Density-matrix bounds for thionitrous acid (HSNO) as the orbital space grows

The model geometry is planar Cs, with these bond lengths in Å: N–S 1.87; N–O 1.16; S–H 1.35. Angles: O–N–S 116°, H–S–N 90°. Dihedral: H–S–N–O 180°. H(M) is the Coulomb Hamiltonian of 8 electrons in the 4 highest filled orbitals of restricted Hartree–Fock/def2-SVP and the first M − 4 of their MP2 natural virtual orbitals, with 12 inner orbitals (11 a′, 1 a″) kept full. This finite model is defined by its integrals in double precision, and its lower bounds say nothing about the continuum.

Orbitals (Cs labels; main atomic weights; outer means beyond the valence shells):
1 (a″): π(N–O); O 2p 56%, N 2p 41%
2 (a′): σ(S–H); S 3p 55%, H 1s 23%
3 (a″): S 3pπ
4 (a′): in-plane π*(N–O); S 3p 32%, O 2p 32%, N 2p 29%
5 (a″): π*(N–O); N 2p 57%, O 2p 36%
6 (a′): σ*(N–S); S 3p 43%, N 2p 35%, non-valence 10%
7 (a′): σ*(S–H); H 1s 32%, S 3p 30%, non-valence 32%
8 (a″), 9 (a″): outer S d
10 (a′): outer
11 (a′): outer S d
12 (a″): outer S p

E(M) is its lowest singlet eigenvalue, in millihartree (mEh) from the Hartree–Fock determinant Φ, at −527.0802 hartree. How tight are the lower bounds at M = 5, 6, 7, 8, 10, 11 and 12, and does a bound for one space hold in the next?

Energy bounds are rounded outwards (lower ones down, upper ones up), and the tabulated MP2, CCSD and CCSD(T) energies towards E. The gaps and percentages that follow come from the printed numbers, and are rounded up where marked ≤.

⟨H⟩ is linear in the one- and two-electron density matrices (the moments), so its minimum under conditions that every state obeys is a lower bound, here certified in interval arithmetic. The minimizing moments are called the optimum. With annihilators a, occupations n = a†a and their total N, ⟨B†B⟩ ≥ 0 for any linear combination B of monomials aa (D), a†a† (Q) or a†a (G). For aaa (T1) or a†aa (T2), the three-electron terms cancel in ⟨B†B + BB†⟩ ≥ 0. The moments are spin-invariant, and obey the sum rules ⟨X(N − 8)⟩ = ⟨XS_z⟩ = 0 for X = 1 or a†a.

The MP2 occupations of orbitals 5 to 12 are 0.040, 0.027, 0.015, 0.0087, 0.0069, 0.0068, 0.0060, 0.0045. Full CI gives the trial states Ψ, which are numerically exact.
M | determinants | totally symmetric singlet functions | distinct moments | E ≤
5 | C(5,4)² = 25 | 9 | 106 | −38.4059
6 | C(6,4)² = 225 | 57 | 201 | −62.2588
7 | C(7,4)² = 1,225 | 254 | 353 | −75.048
8 | C(8,4)² = 4,900 | 900 | 580 | −89.026
10 | C(10,4)² = 44,100 | 6,980 | 1,355 | −110.33
11 | C(11,4)² = 108,900 | 16,410 | 1,957 | −121.59
12 | C(12,4)² = 245,025 | 35,505 | 2,742 | −127.78

Lower bounds, each with its gap over the correlation energy −E(M) and its seconds (– was not run):
M | DQ | DQG | DQG+T1 | DQG+T1+T2
5 | −38.4060 (≤ 0.00027%, 0.03) | −38.4060 (≤ 0.00027%, 0.09) | −38.4060 (≤ 0.00027%, 0.1) | −38.4060 (≤ 0.00027%, 0.4)
6 | −191.1 (207%, 0.08) | −64.83 (4.1%, 0.2) | −64.120 (3.0%, 0.3) | −62.4039 (0.23%, 1.3)
7 | −441 (488%, 0.2) | −84.87 (13%, 0.3) | −78.80 (5.0%, 0.7) | −75.506 (0.61%, 3.4)
8 | −579 (550%, 0.4) | −101.05 (14%, 0.7) | −94.81 (6.5%, 1.4) | −89.584 (0.63%, 8.0)
10 | −760 (589%, 1.8) | −129.73 (18%, 3.5) | −122.31 (11%, 7.1) | –
11 | −876 (620%, 4.8) | −140.95 (16%, 8.0) | −134.46 (11%, 20) | –
12 | −962 (653%, 12) | −147.53 (15%, 16) | −141.68 (11%, 39) | –
At M = 5 there are only two holes, for which Q is exact.

At M = 6 (moments are uncertified), the DQG optimum violates T1, for example on orbitals 3 [S 3pπ], 4 [in-plane π*(N–O)], 5 [π*(N–O)] and 6 [σ*(N–S)]. Take B₁ = a₆↑a₅↑a₃↓ and B₂ = a₆↓a₆↑a₄↑ (braces are anticommutators).
rounded mean of | Ψ | DQG
{B₁†, B₁} = n₃↓n₅↑n₆↑ + (1−n₃↓)(1−n₅↑)(1−n₆↑) = 1 − n₃↓ − n₅↑ − n₆↑ + n₃↓n₅↑ + n₃↓n₆↑ + n₅↑n₆↑ | 0.0090 | 0.0130
{B₂†, B₂} = n₄↑n₆↑n₆↓ + (1−n₄↑)(1−n₆↑)(1−n₆↓) | 0.0020 | 0.0011
{B₁†, B₂} = −[n₆↑ + (1−n₆↑)]a†₃↓a†₅↑a₆↓a₄↑ = −a†₃↓a†₅↑a₆↓a₄↑ | −0.0031 | −0.0051
In the last column the cross term's size exceeds the Cauchy–Schwarz limit √(0.0130×0.0011) = 0.0038. For B = B₁ + 2B₂, ⟨B†B + BB†⟩ = 0.0130 + 4×0.0011 − 4×0.0051 = −0.0030, against 0.0046 in Ψ. Alone, this 2×2 block gives E ≥ −64.81, closing 0.8% of the gap.

At M = 6, the DQG optimum violates T2, for example on orbitals 3 [S 3pπ], 4 [in-plane π*(N–O)], 5 [π*(N–O)] and 6 [σ*(N–S)]. Take B₁ = a†₄↓a₄↑a₃↑ and B₂ = a†₅↓a₆↑a₄↑.
rounded mean of | Ψ | DQG
{B₁†, B₁} = n₃↑n₄↑(1−n₄↓) + (1−n₃↑)(1−n₄↑)n₄↓ = n₄↓ + n₃↑n₄↑ − n₃↑n₄↓ − n₄↑n₄↓ | 0.0073 | 0.0100
{B₂†, B₂} = n₄↑(1−n₅↓)n₆↑ + (1−n₄↑)n₅↓(1−n₆↑) | 0.0023 | 0.0010
{B₁†, B₂} = −[n₄↑ + (1−n₄↑)]a†₃↑a†₅↓a₆↑a₄↓ = −a†₃↑a†₅↓a₆↑a₄↓ | −0.0031 | −0.0051
In the last column the cross term's size exceeds the Cauchy–Schwarz limit √(0.0100×0.0010) = 0.0032. For B = B₁ + 2B₂, ⟨B†B + BB†⟩ = 0.0100 + 4×0.0010 − 4×0.0051 = −0.0064, against 0.0041 in Ψ. Alone, this 2×2 block gives E ≥ −64.74, closing 3.5% of the gap.

At M = 7, the DQG optimum violates T1, for example on orbitals 2 [σ(S–H)], 3 [S 3pπ] and 7 [σ*(S–H)]. For B = a₇↑a₃↓a₂↑, {B†, B} = n₂↑n₃↓n₇↑ + (1−n₂↑)(1−n₃↓)(1−n₇↑) = 1 − n₂↑ − n₃↓ − n₇↑ + n₂↑n₃↓ + n₂↑n₇↑ + n₃↓n₇↑ has the mean 0.001 in Ψ, but −0.003 in that optimum. Alone, this inequality gives E ≥ −84.33, closing 5.5% of the gap.

At M = 7, the DQG optimum violates T2, for example on orbitals 1 [π(N–O)], 3 [S 3pπ] and 5 [π*(N–O)]. Take B₁ = a†₅↓a₃↑a₁↑ and B₂ = a†₁↓a₅↑a₃↑.
rounded mean of | Ψ | DQG
{B₁†, B₁} = n₁↑n₃↑(1−n₅↓) + (1−n₁↑)(1−n₃↑)n₅↓ = n₅↓ + n₁↑n₃↑ − n₁↑n₅↓ − n₃↑n₅↓ | 0.940 | 0.937
{B₂†, B₂} = (1−n₁↓)n₃↑n₅↑ + n₁↓(1−n₃↑)(1−n₅↑) | 0.033 | 0.027
{B₁†, B₂} = [n₃↑ + (1−n₃↑)]a†₁↑a†₁↓a₅↓a₅↑ = a†₁↑a†₁↓a₅↓a₅↑ | −0.168 | −0.169
In the last column the cross term's size exceeds the Cauchy–Schwarz limit √(0.937×0.027) = 0.159. For B = B₁ + 5B₂, ⟨B†B + BB†⟩ = 0.937 + 25×0.027 − 10×0.169 = −0.078, against 0.085 in Ψ. Alone, this 2×2 block gives E ≥ −84.82, closing 0.5% of the gap.

The best bounds enclose the fall in E at each step. The last two columns name the first trial state that lies below the smaller space's lower bound.
step | at least | at most | undercuts DQG | undercuts DQ
5 → 6 | −38.4060 − (−62.2588) = 23.8528 | −38.4059 − (−62.4039) = 23.998 | M = 6 | M = 6
6 → 7 | −62.4039 − (−75.048) = 12.6441 | −62.2588 − (−75.506) = 13.2472 | M = 7 | none here
7 → 8 | −75.506 − (−89.026) = 13.52 | −75.048 − (−89.584) = 14.536 | M = 8 | none here
8 → 10 | −89.584 − (−110.33) = 20.746 | −89.026 − (−122.31) = 33.284 | M = 10 | none here
10 → 11 | −122.31 − (−121.59) = −0.72, but 0 since the spaces are nested | −110.33 − (−134.46) = 24.13 | none here | none here
11 → 12 | −134.46 − (−127.78) = −6.68, but 0 since the spaces are nested | −121.59 − (−141.68) = 20.09 | none here | none here
So a bound does not carry over: the best one for M = 5, 6, 7 or 8 is provably false in the next space.

Floating-point approximations, and the side of E(M) on which the bounds put them:
M | MP2 | CCSD | CCSD(T)
5 | −22.0 above | −38.4060 undecided | −38.4060 undecided
6 | −38.2 above | −61.48 above | −62.087 above
7 | −47.0 above | −74.15 above | −74.850 above
8 | −59.6 above | −88.01 above | −88.78 above
10 | −80.8 above | −108.81 above | −109.94 above
11 | −91.1 above | −119.75 above | −121.16 above
12 | −96.7 above | −125.80 above | −127.33 above
With all 35 virtual orbitals, MP2 gives −144.3.